Levels of the one-dimensional well (3 + x⁴)e^(−x²), from integrals of the potential

On the whole line, H = −d²/dx² − g v(x), with v = (3 + x⁴)e^(−x²). Write its levels as −κ², with κ₁ > κ₂ > …. Bound κ₁ for g = 0.06, 0.2, 0.53, 1, 2 and 5, using only integrals of v and its derivatives. Relative errors are in brackets.

Bounds are rounded outwards (lower ones down, upper ones up). Percentages come from the printed numbers.

The Faddeev–Zakharov trace identities say that Σκ = I₁ + m₀, Σκ³ = I₃ − 3m₂, Σκ⁵ = I₅ + 5m₄ and Σκ⁷ = I₇ − 7m₆. The I are the Korteweg–de Vries integrals below, and mₙ = −∫₀^∞ kⁿ ln|t(k)| dk/π, where t is the transmission amplitude. Since |t| ≤ 1, the mₙ are moments of a positive measure, and dropping them gives bounds that alternate in direction.

Here v′ = (−6x + 4x³ − 2x⁵)e^(−x²) and v″ = (−6 + 24x² − 18x⁴ + 4x⁶)e^(−x²). Over the whole line, and enclosed in interval arithmetic,
∫v = 15√π/4 ≈ 6.646702
∫v² = 2697√2 √π/512 ≈ 13.20386
∫v³ = 52189√3 √π/5184 ≈ 30.90648
∫v⁴ = 1477123857√π/33554432 ≈ 78.02647
∫v′² = 1665√2 √π/512 ≈ 8.151438
∫vv′² = 35617√3 √π/7776 ≈ 14.061662
∫v″² = 4635√2 √π/512 ≈ 22.69184

I₁ = (1/4)∫gv ≈ 1.661675g
I₃ = (3/16)∫g²v² ≈ 2.475724g²
I₅ = (5/32)∫(g³v³ − g²v′²/2) ≈ 4.829138g³ − 0.6368311g²
I₇ = (35/256)∫(g⁴v⁴ − 2g³vv′² + g²v″²/5) ≈ 10.66768g⁴ − 3.844986g³ + 0.6204800g²

For g ≤ 0.53 there is exactly one level: I₁ > 0 requires one, a wall at x = 0 removes at most one, and a validated node count finds none on either side of it. So κ₁ lies above I₁ and I₅^(1/5) (if I₅ > 0), and below I₃^(1/3) and I₇^(1/7). Cauchy–Schwarz does better: m₂² ≤ m₀m₄ raises the lower bound, and m₄² ≤ m₂m₆ lowers the upper one. Errors are measured from the middle of the node count's interval.
- g = 0.06: the four integrals are about 0.0997005, 0.00891261, −0.00124950 and 0.00154146. So κ₁ is above 0.099 (41%), and below 0.208 (23%) and 0.397 (136%). Cauchy–Schwarz leaves 0.121 (28%) to 0.197 (17%), and node counting gives 0.1685 < κ₁ < 0.1686.
- g = 0.2: the four integrals are about 0.332335, 0.0990290, 0.0131599 and 0.0111276. So κ₁ is above 0.332 (26%) and 0.420 (5.8%), and below 0.463 (3.9%) and 0.526 (18%). Cauchy–Schwarz leaves 0.432 (3.1%) to 0.4551 (2.1%), and node counting gives 0.44565 < κ₁ < 0.44566.
- g = 0.53: the four integrals are about 0.880688, 0.695431, 0.540062 and 0.443594. So κ₁ is above 0.8806 (0.55%) and 0.8840 (0.16%), and below 0.88597 (0.061%) and 0.8904 (0.56%). Cauchy–Schwarz leaves 0.88457 (0.097%) to 0.88554 (0.012%), and node counting gives 0.885432 < κ₁ < 0.885433.

With any number of levels, κ₁³ ≤ I₃, κ₁⁷ ≤ I₇ and κ₁² ≥ I₅/I₃. If κ₁³ has to exceed I₃/2, then κ₁⁵ + (I₃ − κ₁³)^(5/3) ≥ I₅ is stronger.
- g = 1: the four integrals are about 1.66168, 2.47572, 4.19231 and 7.44317. So κ₁ is below 1.353 (1.6%) and 1.33211 (0.060%), and above 1.301 (2.3%) and 1.3300 (0.099%). As I₁ exceeds the best upper bound, there are at least two levels. Node counting gives 1.331311 < κ₁ < 1.331312, and numerically κ ≈ 1.331 and 0.4636, whose cubes make up 99% of I₃.
- g = 2: the four integrals are about 3.32335, 9.90290, 36.0858 and 142.405. So κ₁ is below 2.15 (6.2%) and 2.0308 (0.29%), and above 1.90 (6.2%) and 2.0222 (0.13%). As I₁ exceeds the best upper bound, there are at least two levels. Node counting gives 2.02490 < κ₁ < 2.02491, and numerically κ ≈ 2.025, 1.157 and 0.2738, whose cubes make up 99.7% of I₃.
- g = 5: the four integrals are about 8.30838, 61.8931, 587.721 and 6202.19. So κ₁ is below 3.96 (16%) and 3.482 (1.7%), and above 3.08 (10%). As I₁ exceeds twice the best upper bound, there are at least three levels. Node counting gives 3.4229 < κ₁ < 3.4230, and numerically κ ≈ 3.423, 2.523, 1.724 and 0.8271, whose cubes make up 99.9% of I₃.